Frustrated O(4) quantum rotors on the face-centred cubic lattice

Each site of the infinite face-centred cubic lattice has a unit vector n with 4 components, whose squared angular momentum L² has levels l(l + 2). A site has 12 neighbours.
H = ½ Σ L_i² + 6 Σ_⟨ij⟩ n_i·n_j.
Bound the ground-state energy per site, e.

Bounds are rounded outwards (lower ones down, upper ones up). Gaps come from the printed bounds.

Write the coupling as −36n·γn, where the matrix γ has −1/12 on bonds. Since (Σ n)² ≥ 0 on each tetrahedron, −1 ≤ γ ≤ 1/3, and dropping L² gives e ≥ −12. Next give each bond the share |γ_ij| of its ends' kinetic energy. Its ground state is rotation invariant, and there it is |γ_ij| times the pendulum L² − 72 cos θ, with cos θ = −n_i·n_j, which is tridiagonal on the zonal harmonics C_l, since cos θ C_l = ((l + 2)C_(l+1) + l C_(l−1))/(2l + 2). Its off-diagonal entries are negative, so putting any positive numbers in place of the C_l bounds it by the least ratio of a row's value to its C_l. Successive ratios C_l/C_(l−1) = 0.767, 0.646, 0.546, 0.464, 0.398, 0.356, 0.405, 1, 1, … give at least −55.38. The shares add up to ½ per site, so e ≥ −27.690.

Completing a square gives L_i² ≥ div F_i − F_i² for any tangent field F_i. For a matrix B = b(γ), let F_i be the part of (Bn)_i tangent to the sphere, and s = n_i·(Bn)_i. Then L_i² ≥ 3(B_ii − s) + s² − (Bn)_i², and s² − 3s ≥ −9/4. What is left of H is a quadratic form in unit vectors, which its extreme eigenvalue bounds, so
e ≥ (3/2) tr b − 9/8 − ½ max(b² + 72γ),
with the trace taken per site and the maximum over −1 ≤ γ ≤ 1/3. Closed walks give tr γ² = 12/12² = 1/12, tr γ³ = −48/12³ = −1/36, tr γ⁴ = 540/12⁴, tr γ⁵ = −4320/12⁵ and tr γ⁶ = 42240/12⁶, while tr γ = 0.
b = 3.33 − 6.53γ has tr b = 3.33 and b² + 72γ = 11.0889 + 28.5102γ + 42.6409γ² ≤ 25.331, so e ≥ −8.796.
b = 4.67 − 9.29γ − 7.52γ² has tr b ≈ 4.04333 and b² + 72γ = 21.8089 − 14.7686γ + 16.0673γ² + 139.7216γ³ + 56.5504γ⁴ ≤ 24.545, so e ≥ −7.333.
b = 4.87 − 8.46γ − 10.75γ² − 7.23γ³ has tr b = 4.175 and b² + 72γ = 23.7169 − 10.4004γ − 33.1334γ² + 111.4698γ³ + 237.8941γ⁴ + 155.445γ⁵ + 52.2729γ⁶ ≤ 24.346, so e ≥ −7.036.
The spherical model's b = √(24 − 72γ) has tr b ≥ 4.3908 by Gauss quadrature, so e ≥ −6.539.

From above, independent rotors with |ψ|² = exp(κ cos θ), about axes that sum to zero on each tetrahedron, have ⟨cos θ⟩ = m(κ) = I₂(κ)/I₁(κ) and energy (3/8)κm − 12m². At κ = 8.7, m = 0.8332 and e ≤ −5.612. If |ψ|² is the distribution of the directions of correlated Gaussian vectors, the bound is only −3.169.

The table collects the lower bounds, by the degree of b. Gaps to −5.612 are relative to the best trial state's |e|, 5.612.
method | e ≥ | gap | seconds
single bonds | −27.690 | 393% | –
degree 1 | −8.796 | 57% | 0.004
degree 2 | −7.333 | 31% | 0.007
degree 3 | −7.036 | 25% | 0.01
degree 5 | −6.734 | 20% | 0.04
degree 8 | −6.604 | 18% | 0.2
square root | −6.539 | 17% | 0.09
So −6.539 ≤ e ≤ −5.612. Second-order perturbation theory gives −(6 × 36)/12 ≈ −18.000, below the proved floor.

With the coupling scaled, and the better lower bound's gap relative to the size of the upper bound:
factor | e ≥ (bonds) | e ≥ (square root) | e ≤ | state | gap
1/8 | −1.986 | −0.253 | −0.163 | Gaussian | 55%
1/4 | −5.166 | −0.831 | −0.537 | Gaussian | 55%
1/2 | −12.31 | −2.47 | −1.77 | product | 40%
2 | −59.97 | −15.82 | −14.55 | product | 8.7%
4 | −126.72 | −35.96 | −34.24 | product | 5.0%
16 | −540.96 | −166.78 | −163.54 | product | 2.0%